Ni²³⁺ with a weaker or stronger exclusion principle

Ni²³⁺ (boron-like nickel) has 5 electrons and a fixed nucleus, with H = Σᵢ(−½∇ᵢ² − 28/rᵢ) + W (continuum, nonrelativistic, atomic units), where W sums 1/rᵢⱼ over 10 pairs. Suppose that the electrons were fermions with g spin states: g = 2 is the real case, and g = 5 has the same lowest energy as bosons. Bound the lowest energy E(g) for g = 1, 2, 3, 4 and 5.

Bounds on energies and on their ratios are rounded outwards (lower ones down, upper ones up). Gaps and percentages come from the printed numbers.

Without W, shell n holds gn² particles at −392/n²:

g | shell populations | Σ 1/(2n²) | E(g) ≥
1 | 1, 4 | 1 | −784.0
2 | 2, 3 | 11/8 | −1078.0
3 | 3, 2 | 7/4 | −1372.0
4 | 4, 1 | 17/8 | −1666.0
5 | 5 | 5/2 | −1960.0

Smearing the 5 electrons to Gaussians of width s lowers their repulsion, and their difference from a screening charge (charges q shaped like exp(−r²/a²)) has a positive Coulomb energy. Dropping that square gives Onsager's inequality W ≥ Σᵢu(rᵢ) − D, with u(r) = maxₛ[Σq erf(r/√(a² + s²))/r − 1/(√(2π)s)] and D = ΣΣqq′/√(π(a² + a′²)). That leaves independent electrons, whose lowest levels we add up. This holds for every g, with g(2l + 1) places in each level of −½∇² − 28/r + u.

For g = 1, (q, a) = (1.55, 0.087), (3.42, 0.22) gives D ≤ 57.52 and, per electron, the lower bounds 1s −366.96, 2s −81.64, 2p³ −79.94, so E(1) ≥ −688.42 − 57.52 ≥ −746.0. Hartree–Fock for 1s 2s 2p³ gives E(1) ≤ −736.2.

For g = 2, (q, a) = (1.4, 0.054), (1.34, 0.12), (2.23, 0.25) gives D ≤ 70.41 (the unrounded sum of self-energies near 14.5, 5.97, 7.94 and cross terms near 16.1, 13.8, 12.2) and, per electron, the lower bounds 1s² −361.16, 2s² −80.69, 2p −78.63, so E(2) ≥ −962.33 − 70.41 ≥ −1032.8. Hartree–Fock for 1s² 2s² 2p gives E(2) ≤ −1014.3.

For g = 3, (q, a) = (1.56, 0.043), (1.54, 0.084), (1.87, 0.24) gives D ≤ 94.67 and, per electron, the lower bounds 1s³ −352.97, 2s² −79.29, so E(3) ≥ −1217.49 − 94.67 ≥ −1312.2. Hartree–Fock for 1s³ 2s² gives E(3) ≤ −1283.4.

For g = 4, (q, a) = (1.58, 0.037), (2.26, 0.071), (1.13, 0.22) gives D ≤ 129.76 and, per electron, the lower bounds 1s⁴ −343.66, 2s −77.62, so E(4) ≥ −1452.26 − 129.76 ≥ −1582.1. Hartree–Fock for 1s⁴ 2s gives E(4) ≤ −1541.2.

For g = 5, (q, a) = (2.29, 0.037), (2.67, 0.077) gives D ≤ 174.24 (the unrounded sum of self-energies near 56.5, 36.9 and a cross term near 80.8) and, per electron, the lower bounds 1s⁵ −333.97, so E(5) ≥ −1669.85 − 174.24 ≥ −1844.1. Hartree–Fock for 1s⁵ gives E(5) ≤ −1789.4. By hand, 5 copies of exp(−ζr) with ζ = 28 − 5 × 4/16 = 26.75 give −5ζ²/2 ≤ −1788.9.

Each gap, split by evaluating the steps in the determinant, against its exchange and self-interaction energy X (uncertified):

g | gap | gap/upper bound's size | smearing loss | dropped square | the rest | X | gap/X
1 | 9.8 | 1.3% | 4.2 | 5.5 | 0.1 | 23.4 | 0.42
2 | 18.5 | 1.8% | 10.0 | 8.2 | 0.3 | 25.8 | 0.72
3 | 28.8 | 2.2% | 15.8 | 12.7 | 0.3 | 30.5 | 0.94
4 | 40.9 | 2.7% | 22.0 | 18.5 | 0.4 | 36.1 | 1.1
5 | 54.7 | 3.1% | 28.7 | 25.5 | 0.5 | 41.5 | 1.3

Thomas–Fermi theory would make E proportional to g^(2/3), which ratios of the bounds can test.

g | (g/2)^(2/3) | E(g)/E(2), certified | that scaling is
1 | 0.630 | 0.712 to 0.736 | too small
3 | 1.310 | 1.242 to 1.294 | too large
4 | 1.587 | 1.492 to 1.560 | too large
5 | 1.842 | 1.732 to 1.819 | too large

So the exclusion principle costs Ni²³⁺ between 756.6 and 829.8 hartree.